The Neumann gap of a polyomino of 15 squares

· · · A · · · · ·
· · B C D E F G H
· · I J · K L · ·
M N O · · · · · ·

With ∂ψ/∂n = 0 on the boundary of these 15 unit squares, the continuum −∇² has λ₁ = 0. Bound λ₂. How good are the upper bounds from its area and moments?

Bounds are rounded outwards (lower ones down, upper ones up). Widths and ratios come from the printed bounds.

Let m be the mean of ψ on a square. Over adjacent pairs, Σ(m − m′)² ≤ ∫|∇ψ|², and the variance within the squares is at most ∫|∇ψ|²/π². Adding the variances between and within them gives 1/λ₂ ≤ 1/a + 1/π², where a is the gap of the squares' graph Laplacian.

Dropping IJ and KL leaves a tree. Join every pair of squares by its path. By Cauchy–Schwarz, 15/a is at most the largest total length of the paths through one link.

link | smaller side | sizes | each side's summed distances to it | total length
CD | DEFGHKL | 7, 8 | 15, 17 | 7×8 + 8×15 + 7×17 = 295
DE | EFGHKL | 6, 9 | 9, 25 | 6×9 + 9×9 + 6×25 = 285
BC | BIMNO | 5, 10 | 10, 24 | 5×10 + 10×10 + 5×24 = 270
BI | IMNO | 4, 11 | 6, 34 | 4×11 + 11×6 + 4×34 = 246
EF | FGHL | 4, 11 | 4, 35 | 4×11 + 11×4 + 4×35 = 228
IO | MNO | 3, 12 | 3, 45 | 3×12 + 12×3 + 3×45 = 207
NO | MN | 2, 13 | 1, 57 | 2×13 + 13×1 + 2×57 = 153
FG | GH | 2, 13 | 1, 47 | 2×13 + 13×1 + 2×47 = 133
MN | M | 1, 14 | 0, 70 | 14 + 70 = 84
GH | H | 1, 14 | 0, 60 | 14 + 60 = 74
FL | L | 1, 14 | 0, 49 | 14 + 49 = 63
EK | K | 1, 14 | 0, 42 | 14 + 42 = 56
AC | A | 1, 14 | 0, 38 | 14 + 38 = 52
CJ | J | 1, 14 | 0, 38 | 14 + 38 = 52

So a ≥ 3/59 and λ₂ ≥ 0.0505. The full Laplacian has the diagonal (1, 2, 4, 2, 3, 3, 2, 1, 3, 2, 2, 2, 1, 2, 2). With 0.0837 taken off it, the pivots are 0.916, 1.92, 2.30, 1.48, 2.24, 2.47, 1.51, 0.255, 2.23, 0.521, 1.20, −0.583, 0.916, 0.825, 0.00049. Only L's is negative, so a > 0.0837 and λ₂ ≥ 0.0829. From above, try a bilinear ψ with these corner values:

  ·   ·   ·  −6  −6   ·   ·   ·   ·   ·
  ·   · −10  −8  −3   6  14  19  23  24
  ·   · −12 −10  −5   9  15  18  23  24
−22 −21 −17 −13 −10  14  15  16   ·   ·
−22 −21 −18 −17   ·   ·   ·   ·   ·   ·

Summed from A to O, ∫|∇ψ|² = (64 + 48 + 174 + 820 + 322 + 100 + 124 + 6 + 154 + 196 + 136 + 34 + 6 + 76 + 84)/6 = 1172/3, ∫ψ² = (1216 + 3624 + 1608 + 514 + 4516 + 9850 + 15562 + 19884 + 6160 + 3346 + 6382 + 9232 + 16644 + 13378 + 9546)/36 = 60731/18 and ∫ψ = 1. Without its mean, ψ gives λ₂ ≤ 0.116. On triangles of diameter h, Crouzeix–Raviart elements with Liu's correction, and conforming linear ones, give these lower and upper bounds:

h | edges | lower | upper | width/upper | time
1 | 104 | 0.091 | 0.117 | 22% | 9 ms
1/2 | 388 | 0.0976 | 0.1077 | 9.4% | 20 ms
1/4 | 1496 | 0.1004 | 0.1044 | 3.8% | 40 ms
1/8 | 5872 | 0.1015 | 0.1032 | 1.6% | 0.2 s (also bounding λ₃ to λ₆)

From the picture's lower left corner, the centroid is (43/10, 19/10), the variances of x and y are 1513/300 and 257/300, and their covariance is 76/75. So 4x + y, less its mean, gives λ₂ ≤ 0.190, which is 1.8 times the table's 0.1032. The disc of equal area (Szegő–Weinberger) gives 1.8412²π/15 ≤ 0.711, or 6.9 times.